A correlation in the repulsive lattice gas on the bilayer honeycomb lattice with two types of bond

The infinite bilayer honeycomb lattice has sites A, B, C and D in each cell (x,y). With a bare letter meaning cell 0, the bonds of type 1 are the translates of A–C, A–C(−1,0), A–C(0,−1), B–D, B–D(−1,0) and B–D(0,−1); those of type 2 are the translates of A–B and C–D. Each site holds n = 0 or 1 particles. The Boltzmann weight has a factor (1/2)^(nᵢnⱼ) for each bond of type 1 and (2/3)^(nᵢnⱼ) for each bond of type 2. Bound ⟨nᵢnⱼ⟩ on sites C and D, averaged over the lattice's symmetries, in any periodic Gibbs state.

Bounds are rounded outwards (lower ones down, upper ones up), and the gaps between them come from the printed numbers.

Averaging over lattice symmetries keeps a state Gibbs. In a Gibbs state any finite set of free sites has Boltzmann probabilities given its boundary (the Dobrushin–Lanford–Ruelle equations), but the boundary's distribution is unknown. So any quantity's average lies between its least and greatest conditional mean, and terms that average to zero by symmetry may be added to it first. The tables give these conditional means, with one boundary state for each distinct row of means, and in each ⟨X⟩ is the wanted average.

Let site 0 = A be free, with the boundary 1 = C, 2 = C(−1,0), 3 = C(0,−1), 4 = B. Take X = n₀n₄, Y = n₀, V = n₄ and W = (n₁ + n₂ + n₃)/3. By symmetry ⟨Y⟩ = ⟨V⟩ and ⟨W⟩ = ⟨V⟩.
boundary | odds 0:1 | X | Y | V | W | X + (2/37)(Y − V) + (5/24)(W − V) | X + (4/15)(Y − V) + (2/19)(W − V)
0000 | 1:1 | 0 | 1/2 | 0 | 0 | 1/37 | 0.133
0001 | 3:2 | 2/5 | 2/5 | 1 | 0 | 0.159 | 0.1347
0010 | 2:1 | 0 | 1/3 | 0 | 1/3 | 0.087 | 0.124
0011 | 3:1 | 1/4 | 1/4 | 1 | 1/3 | 0.071 | −0.020
0110 | 4:1 | 0 | 1/5 | 0 | 2/3 | 0.150 | 0.124
0111 | 6:1 | 1/7 | 1/7 | 1 | 2/3 | 0.0271 | −0.121
1110 | 8:1 | 0 | 1/9 | 0 | 1 | 0.214 | 346/2565
1111 | 12:1 | 1/13 | 1/13 | 1 | 1 | 1/37 | −0.169
X + (2/37)(Y − V) + (5/24)(W − V) is least at 0000 and 1111, so ⟨X⟩ ≥ 1/37. X + (4/15)(Y − V) + (2/19)(W − V) is greatest at 1110, so ⟨X⟩ ≤ 346/2565.

Let sites 0 = A and 1 = B be free, with the boundary 2 = C, 3 = C(−1,0), 4 = C(0,−1), 5 = D, 6 = D(−1,0), 7 = D(0,−1). Take X = n₀n₁, Y = (n₀ + n₁)/2, V = (n₂ + n₃ + n₄ + n₅ + n₆ + n₇)/6 and W = (n₂n₅ + n₃n₆ + n₄n₇)/3. By symmetry ⟨Y⟩ = ⟨V⟩ and ⟨X⟩ = ⟨W⟩.
boundary | odds 00:01:10:11 | X | Y | V | W | X − (8/35)(Y − V) + (1/26)(X − W) | X − (7/33)(Y − V) + (11/115)(X − W)
000000 | 3:3:3:2 | 2/11 | 5/11 | 0 | 0 | 0.085 | 0.1028
000001 | 6:3:6:2 | 2/17 | 13/34 | 1/6 | 0 | 0.07287 | 0.083
000011 | 12:3:12:2 | 2/29 | 19/58 | 1/3 | 0 | 0.073 | 0.077
000111 | 24:3:24:2 | 2/53 | 31/106 | 1/2 | 0 | 0.087 | 0.085
001001 | 6:3:3:1 | 1/13 | 4/13 | 1/3 | 1/3 | 0.073 | 0.058
001010 | 6:3:3:1 | 1/13 | 4/13 | 1/3 | 0 | 0.086 | 0.090
001011 | 12:3:6:1 | 1/22 | 1/4 | 1/2 | 1/3 | 0.092 | 0.071
001110 | 12:3:6:1 | 1/22 | 1/4 | 1/2 | 0 | 0.104 | 0.10283
001111 | 24:3:12:1 | 1/40 | 17/80 | 2/3 | 1/3 | 0.117 | 0.092
011011 | 24:6:6:1 | 1/37 | 7/37 | 2/3 | 2/3 | 0.112 | 0.067
011101 | 24:6:6:1 | 1/37 | 7/37 | 2/3 | 1/3 | 0.124 | 0.099
011111 | 48:6:12:1 | 1/67 | 10/67 | 5/6 | 2/3 | 0.146 | 0.098
111111 | 96:12:12:1 | 1/121 | 13/121 | 1 | 1 | 0.174 | 0.1027
X − (8/35)(Y − V) + (1/26)(X − W) is least at 000001, so ⟨X⟩ ≥ 0.0728. X − (7/33)(Y − V) + (11/115)(X − W) is greatest at 001110, so ⟨X⟩ ≤ 0.1029.

Using every such identity gives a linear program for the boundary states' probabilities. Each row below adds one set of free sites, which replaces any that it contains. Gaps are relative to |⟨nᵢnⱼ⟩|, which is 0.0849 at the last row's midpoint.
region added | unknowns | ⟨nᵢnⱼ⟩ ≥ | ⟨nᵢnⱼ⟩ ≤ | gap | time
each single site | 8 | 0.027 | 0.135 | 127% | <0.01 s
A, B | 13 | 0.073 | 0.103 | 35% | <0.01 s
C(−1,0), A | 37 | 0.075 | 0.097 | 26% | 0.01 s
C(−1,0), A, B | 72 | 0.0817 | 0.0873 | 6.6% | 0.02 s
C(0,−1), A(1,−1), A | 216 | 0.0817 | 0.0867 | 5.9% | 0.08 s
C(−1,0), D(−1,0), A, B | 190 | 0.0817 | 0.0867 | 5.9% | 0.05 s
C(0,−1), D(0,−1), A(1,−1), A, B | 512 | 0.0843 | 0.0855 | 1.4% | 1 s
C(0,−1), D(0,−1), A(1,−1), B(1,−1), A, B | 288 | 0.0843 | 0.0855 | 1.4% | 0.4 s
A, B, C, D, A(1,0), A(0,1), B(0,1) | 1,056 | 0.0844 | 0.0855 | 1.3% | 13 s
C(0,−1), D(0,−1), A(1,−1), A, B, C, D, A(1,0) | 2,144 | 0.08458 | 0.08513 | 0.65% | 150 s

In row 7, the range is [0.0255, 0.1528] from one region and its own symmetries alone, [0.0793, 0.0935] with identities between single sites and [0.0840, 0.0857] with some of those between pairs. The largest shifts, in total variation, that each neighbour alone can cause in a site's distribution sum to as much as 3×1/6 + 1/10 = 0.600, so Dobrushin's criterion proves the Gibbs state unique. With the weight (1/2)^(nᵢnⱼ) changed to w^(nᵢnⱼ), row 7 gives [0.0511, 0.0587] at w = 1/5, [0.0643, 0.0680] at w = 1/3, [0.1094, 0.1097] at w = 2/3 and [0.1343, 0.1345] at w = 4/5.